Exact dimer ground states of a spin-(1, 1, ½) chain with one dimer and a lone spin per cell

Each cell n ∈ ℤ has spins aₙ, bₙ and cₙ of lengths 1, 1 and ½ (ħ = 1), in that order. With Tₙ = aₙ + bₙ,

H = D + λV, D = Σₙ 0.5 Tₙ², V = Σₙ [aₙ·Tₙ₊₁ + bₙ·Tₙ₊₁ + 2 cₙ·Tₙ₊₁ + cₙ·Tₙ].

Singlets on these dimers have energy 0. Bracket the range −λ₋ ≤ λ ≤ λ₊ in which no state is lower.

Bounds are rounded outwards (lower ones down, upper ones up), but values after ≈ are rounded to the nearest.

If C is a spin, or a sum of spins, outside a dimer of total spin T, and has length at most ℓ, then −r T²/2 ≤ C·T ≤ ℓ T²/2, with r = 1 for ℓ = ½ and ℓ + 1 otherwise, the triplet being the worst case. H ≥ 0 as long as each dimer's term in D pays for its terms in λV.

For λ > 0, the terms of V, grouped by dimer, obey (aₙ₋₁ + bₙ₋₁ + cₙ₋₁ + cₙ)·Tₙ + cₙ₋₁·Tₙ ≥ −(4 + 1) Tₙ²/2, so λ₊ ≥ 1/5. H is also the sum of the translates of

(1/6) T₁² + (1/3) T₂² + λ[a₁·T₂ + b₁·T₂ + 2 c₁·T₂ + c₁·T₁],

which on a₁…b₂ first turns negative at |λ| = 1/3 for total spin ½, 0.4762 for 3/2 and 0.8571 for 5/2 (and no sooner for any other), so λ₊ ≥ 1/3.

Any state with ⟨λV⟩ < 0 wins once |λ| > ⟨D⟩/|⟨V⟩|. Trial states that gained little or nothing are left out. As a product state that repeats every two cells, couple c₁ + a₂ (spin 3/2) with b₂ to total spin ½, pointing down, so that ⟨c₁·b₂⟩ = −5/6, ⟨a₂·b₂⟩ = −5/3, ⟨cᶻ₁⟩ = −5/18, ⟨aᶻ₂⟩ = −5/9 and ⟨bᶻ₂⟩ = 1/3; likewise c₂ + a₃ with b₃, pointing up. Per cell this has ⟨D⟩ = 1/3 and ⟨V⟩ = −7/9, so λ₊ ≤ 3/7 ≈ 0.4286. The best state of a finite run, with singlets and unpolarized lone spins elsewhere, gives λ₊ ≤ 1/3 on c₁…c₂ (total spin 0). So λ₊ = 1/3 exactly. The upper bound comes from the finite run c₁…c₂, by a separate certificate that is not printed.

For λ < 0, the terms of −V, grouped by dimer, obey −(aₙ₋₁ + bₙ₋₁ + cₙ₋₁ + cₙ)·Tₙ − cₙ₋₁·Tₙ ≥ −(3 + 1/2) Tₙ²/2, so λ₋ ≥ 2/7. H is also the sum of the translates of

0.25 T₁² + 0.25 T₂² + λ[a₁·T₂ + b₁·T₂ + 2 c₁·T₂ + c₁·T₁],

which on a₁…b₂ first turns negative at |λ| = 0.5000 for total spin 3/2, 0.4000 for 5/2, 0.4444 for 7/2 and 0.4286 for 9/2 (and no sooner for any other), so λ₋ ≥ 0.4.

As a product state that repeats every cell, point a₁, b₁, c₁ up. Per cell this has ⟨D⟩ = 3 and ⟨V⟩ = 7, so λ₋ ≤ 3/7 ≈ 0.4286. Matrix-product states of bond dimension χ give λ₋ ≤ 1.0001/2.4999 ≤ 0.4001 (χ = 8). Optimally weighted clusters of up to 5 spins add nothing visible to 0.4. So 0.4 ≤ λ₋ ≤ 0.4001. The upper bound comes from the state with χ = 8, by a separate certificate that is not printed.